Bosons with three-body repulsion on the Laves graph at filling 1

Each site of the infinite Laves graph (the cubic (10,3)-a net) holds any number of bosons, n = b†b. A site has 3 neighbours.
H = −Σ_⟨ij⟩ K_ij + Σ u_i, with K_ij = b_i†b_j + h.c. and u = −n(n − 1) + 2n(n − 1)(n − 2).
Bound e, the lowest energy per site at mean density ⟨n⟩ = 1.

Bounds and percentage ranges are rounded outwards (lower ends down, upper ends up). Gaps and other percentages come from the printed numbers.

Anderson's bound writes H as a sum of overlapping cluster Hamiltonians h, each at least its lowest level. A chemical potential handles the density: replacing u by v = u + 3n shifts e by 3. Each h conserves N = Σ n, so small N can be diagonalized (levels at or near the minimum are rounded down, to certified floors). For the tail of large N, h is bounded by a sum of one-site floors, since ±K_ij ≤ n_i + n_j.
A bond has h = −K₁₂ + (1/3)(v₁ + v₂). On |1, 1⟩, |2, 0⟩ (symmetrized) it is [2, −2; −2, 4/3]. For N = 0…4 the lowest levels are 0, 0, −0.361, −0.239, 0.415. For whole n the floor is (2/3)n³ − (7/3)n² + (5/3)n ≥ 3n − 7 on each end, so h ≥ 3N − 14, which is at least 1 from N = 5 on. So e ≥ −3 + 3/2 × (−0.361) ≥ −3.542.

For the star of bonds around a site, let h be 0.53u + 1.52n at the centre, plus the mean of 0.47u + 1.5n − 1.5K over its 3 neighbours. For N = 0…9 the lowest levels are 0, 0.005, −0.151, −0.244, −0.2748, −0.208, −0.024, 0.363, 1.075, 2.304. For whole n the floor is 1.06n³ − 3.71n² + 2.67n ≥ n − 3.02 on the centre and (47/150)n³ − (329/300)n² + (47/60)n ≥ n − 347/150 on each of 3 tips, so h ≥ N − 9.96, which is at least 0.04 from N = 10 on. The stars add up to H with u replaced by u + 3.02n, so e ≥ −3.02 − 0.2748 ≥ −3.295.

Trial states bound e from above. The best Gutzwiller product of one-site states that was found has probabilities P(0), P(1), … ≈ 0.314, 0.398, 0.264, 0.024, <0.001, … with |⟨b⟩| = 0.96. From its unrounded amplitudes, on-site energy −0.372 and hopping −2.7395 give e ≤ −3.111. Products of clusters of 2 sites, holding 1/3 of the bonds, give −3.126. Those of 4 sites, holding 1/2 of the bonds, give −3.135.

In the table, a cluster's bonds first have equal weights within a class, each with its share of its ends. Then each u, n and bond gets its own weight. The chemical potential is optimized for every entry. Sectors up to the listed N are certified one by one, on symmetric states, which hold the lowest level by Perron–Frobenius. A double star is a bond and every bond that touches it. Gaps from the reweighted bounds to −3.135 are relative to T = 2.75, the size of the hopping energy in the cluster product.
clusters | sites | N ≤ | states in the largest sector | e ≥ (equal) | e ≥ (reweighted) | gap | seconds
bonds | 2 | 24 | 13 | −3.542 | −3.542 | 15% | 0.04
stars | 4 | 10 | 67 | −3.295 | −3.295 | 5.8% | 0.07
double stars | 6 | 15 | 2508 | −3.253 | −3.245 | 4.0% | 0.9

Once averaged over the lattice's symmetries, a state has the same ⟨n⟩, ⟨u⟩ and ⟨K⟩ throughout each class, and reweighting exploits that. The optimum of the equally weighted double stars has these uncertified averages:
part | averages | its best share of the class's u or K
α: 2 sites of degree 3 | ⟨n⟩ = 1.00, ⟨u⟩ = −0.411 | 0.69
β: 4 sites of degree 1 | ⟨n⟩ = 1.00, ⟨u⟩ = −0.428 | 0.31
1 bond α–α | ⟨K⟩ = 1.83 | 0.36
4 bonds α–β | ⟨K⟩ = 1.90 | 0.64
After reweighting, ⟨u⟩ = −0.414 on sites and ⟨K⟩ = 1.89 on bonds. Leaving the weights of n, of u or of the bonds unoptimized gives −3.250, −3.247 or −3.253. With all weights free, also making equivalent sites agree on every P(n) up to n = 4 gives −3.244. At the reweighted optimum (−3.245) the 6-site cluster has N = 6, and P(n) ≈ 0.302, 0.414, 0.265, 0.019, <0.001, … on a site of degree 3, against 0.311, 0.401, 0.265, 0.023, <0.001, … in the cluster product. Thus −3.244 ≤ e ≤ −3.135, and the Gutzwiller bound is too high by 0.87% to 4.9% of T.

With the hopping scaled by s, using reweighted double stars:
s | e ≥ | Gutzwiller e ≤ | its largest |⟨b⟩|
1/4 | −1.247 | −1.199 | 0.83
1/2 | −1.864 | −1.785 | 0.92
3/4 | −2.544 | −2.435 | 0.94
5/4 | −3.957 | −3.802 | 0.96
3/2 | −4.676 | −4.503 | 0.97
2 | −6.129 | −5.924 | 0.98
As e is concave in s, the true hopping energy at s = 1 is at least (−6.129 + 3.135)/1 = −2.994 and at most (−3.135 + 1.864)/0.5 = −2.542.